Spectral gap of a quantum graph with eleven vertices and 18 wires

The wires are AK, DF, EF, EI of length 1; AC, BI, BJ, CH, DE, FI, GI of length 2; AB, CD, CJ, DG, EH, GH, GJ of length 3. The Hamiltonian is −d²/dx², with ψ continuous and outgoing slopes that add up to zero at each vertex, so λ₁ = 0. Bound the gap λ₂. Does deleting a wire raise it or lower it?

Bounds are rounded outwards (lower ones down, upper ones up). Percentages and ratios come from the printed bounds.

Cutting AK disconnects the graph, so rearrangement compares it only with an interval of the same length 39 (Nicaise): λ₂ ≥ π²/1521 ≥ 0.00648.

From above, take ψ linear on each wire, with A = 10, B = 5, C = 4, D = −5, E = −5, F = −5, G = −3, H = −2, I = −3, J = 4, K = 11.

wire | ℓ | ∫ψ′² | ∫ψ | ∫ψ²
AB | 3 | 25/3 | 45/2 | 175
AC | 2 | 18 | 14 | 104
AK | 1 | 1 | 21/2 | 331/3
BI | 2 | 32 | 2 | 38/3
BJ | 2 | 1/2 | 9 | 122/3
CD | 3 | 27 | −3/2 | 21
CH | 2 | 18 | 2 | 8
CJ | 3 | 0 | 12 | 48
DE | 2 | 0 | −10 | 50
DF | 1 | 0 | −5 | 25
DG | 3 | 4/3 | −12 | 49
EF | 1 | 0 | −5 | 25
EH | 3 | 3 | −21/2 | 39
EI | 1 | 4 | −4 | 49/3
FI | 2 | 2 | −8 | 98/3
GH | 3 | 1/3 | −15/2 | 19
GI | 2 | 0 | −6 | 18
GJ | 3 | 49/3 | 3/2 | 13
all | 39 | 791/6 | 4 | 2420/3

With its mean removed, λ₂ ≤ (791/6)/(2420/3 − 4²/39) = 1469/8984 ≤ 0.1636.

On all such functions, ∫ψ′² − 0.15∫ψ² has the diagonal (1.533, 0.9833, 1.167, 1.717, 2.483, 2.3, 0.95, 0.7667, 2.15, 0.7667, 0.95) and the off-diagonals −1.025 for ℓ = 1, −0.55 for ℓ = 2 and −0.4083 for ℓ = 3. Of its pivots 1.53, 0.875, 0.945, 1.54, 2.29, 0.772, 0.664, −0.742, 4.34, 0.579, 0.071, one is negative, so these functions' gap exceeds 0.15. The rest of a general ψ vanishes at the vertices, adds its energy without a cross term, and costs at least π²/9. By Cauchy–Schwarz, 1/λ₂ ≤ 1/0.15 + 9/π², so λ₂ ≥ 0.1319. Dividing the wires into equal elements, the same two arguments give:

length | nodes | lower | upper | width/upper | time
1 | 32 | 0.1509 | 0.1534 | 1.6% | 8 ms
1/2 | 71 | 0.15130 | 0.15189 | 0.39% | 7 ms
1/4 | 149 | 0.15138 | 0.15153 | 0.099% | 20 ms
1/8 | 305 | 0.151401 | 0.151439 | 0.025% | 0.1 s

On a wire of length ℓ, a solution of energy k² is fixed by its end values, which allows an exact count. The number of levels below k² is Σ⌊kℓ/π⌋ plus the number of negative Gaussian pivots of the vertex matrix with diagonal Σ cot kℓ and off-diagonals −1/sin kℓ.

Here every kℓ is below π, so only the pivots count.

k | pivots, A to K | count
0.38911 | 3.88, 2.15, 2.29, 3.79, 5.78, 1.78, 1.38, −3.68, 8.41, 1.25, 3.2×10⁻⁵ | 1
0.38912 | 3.88, 2.15, 2.29, 3.79, 5.78, 1.78, 1.38, −3.68, 8.41, 1.25, −0.00012 | 2

The count alone gives 0.1514065 ≤ λ₂ ≤ 0.1514144, and its lower bound is 23 times the first one.

Deleting a wire removes both a connection and some length. The same count is repeated for each wire that lies on a loop.

deleted | trial ψ at its vertices | new λ₂ ≥ | new λ₂ ≤ | change of midpoint
CD | 4, −5 | 0.11646 | 0.11647 | −23%
BI | 5, −3 | 0.091817 | 0.091818 | −39%
GJ | −3, 4 | 0.12184 | 0.12185 | −20%
AC | 10, 4 | 0.092287 | 0.092289 | −39%
CH | 4, −2 | 0.10929 | 0.10930 | −28%
AB | 10, 5 | 0.14284 | 0.14286 | −5.7%
EH | −5, −2 | 0.14729 | 0.14730 | −2.7%
DG | −5, −3 | 0.15920 | 0.15921 | +5.1%
EI | −5, −3 | 0.14428 | 0.14429 | −4.7%
FI | −5, −3 | 0.15450 | 0.15451 | +2.0%
BJ | 5, 4 | 0.15103 | 0.15104 | −0.25%
GH | −3, −2 | 0.15223 | 0.15224 | +0.54%
CJ | 4, 4 | 0.15843 | 0.15844 | +4.6%
DE | −5, −5 | 0.15917 | 0.15918 | +5.1%
DF | −5, −5 | 0.15460 | 0.15461 | +2.1%
EF | −5, −5 | 0.15544 | 0.15545 | +2.7%
GI | −3, −3 | 0.15527 | 0.15528 | +2.6%

Among these, the largest rise is 5.1%, for DG, and the largest fall is 39%, for BI.